The mixture A₁₀B in a one-dimensional trap, with contact forces

Ten bosons A of mass 4 and one particle B of mass 1 move in ℝ, each with p²/2m + ½mx² (ħ = ω = 1). A pair at distance r has V = 0.2δ(r) for AA and V = 0.1δ(r) for AB. E is the ground-state energy.

Bounds, including those on the pairs' levels, are rounded outwards (lower ones down, upper ones up). The gap and its percentage come from the printed numbers.

The total mass is 40 + 1 = 41. Post's identity makes H − 1/2 a sum of pair terms ½wp² + ½kr² + V, with k = mm′/41 and w = (m + m′)²/(41mm′). For gδ(r) the lowest level is η√(wk), where 2Γ(¾ − η/2)/Γ(¼ − η/2) = −γ and γ = g/(w³k)^¼.
pair | number | k | w | √(wk) | γ | η | level ≥
AA | 45 | 16/41 | 4/41 | 0.19512 | 1.4496 | 0.99431 | 0.1940
AB | 10 | 4/41 | 25/164 | 0.1220 | 0.73343 | 0.8153 | 0.0994
So E ≥ 0.5 + 45 × 0.1940 + 10 × 0.0994 = 10.2240.

The internal kinetic energy of A₁₀ can be reshared, since any normalized mix of pᵢ − P/N, pⱼ − P′/N′ and two species' relative momentum is conjugate to r, with P and P′ their total momenta. A share s from N bosons of total mass M gives like pairs w = 4s/M, and n unlike pairs √w = Σ√(s(N − 1)²/Mn) + √((M + M′)²/41MM′n). A gives 0.984 (was 40/41) to AA and 0.016 (was 1/41) to AB (10 ms to optimize).
pair | w, rounded down | √(wk) | γ | η | level ≥
AA | 0.984 × 1/10 ≥ 0.098400 | 0.19596 | 1.4403 | 0.99251 | 0.1944
AB | [√(0.016 × 81/400) + √(41/400)]² ≥ 0.14218 | 0.11778 | 0.77277 | 0.82767 | 0.0974
Now E ≥ 0.5 + 45 × 0.1944 + 10 × 0.0974 = 10.2220.

From above take exp(−½Σar²), with a = 0.22 for AA and 0.071 for AB. A pair has ⟨r²⟩ = (1/2)R and ⟨δ⟩ = 1/√(πR), where R is its resistance in a network of conductances a. Modes within A have stiffness 10 × 0.22 + 1 × 0.071 = 2.271. Energies are rounded up.
pair | R | (1/4)a(1/m + 1/m′) | (1/4)kR | ⟨V⟩ | all such pairs
AA | 2/2.271 ≈ 0.8807 | 0.0275 | 0.0860 | 0.1203 | 10.5210
AB | (9/10)/2.271 + 1/0.7100 ≈ 1.805 | 0.0222 | 0.0441 | 0.0420 | 1.0830
With the centre of mass, E ≤ 12.1040.

So 10.2240 ≤ E ≤ 12.1040. The gap 1.8800 is 32% of the trial state's Σ|⟨V⟩| = 5.83, and resharing left a wider one, 1.8820, with its rounded shares and levels. Gaussians of the unrounded widths overshoot the reshared levels by totals of 1.7925 for AA and 0.0840 for AB, leaving 0.0055 for the trial state's extra kinetic energy and rounding.

Changing only AB gives:
V for AB | A's share to AB | Post | reshared | upper
−0.1δ(r) | 0.058 | 9.162 | 9.187 | 11.150
0.05δ(r) | 0.015 | 10.059 | 10.059 | 11.882
0.2δ(r) | 0.025 | 10.446 | 10.443 | 12.494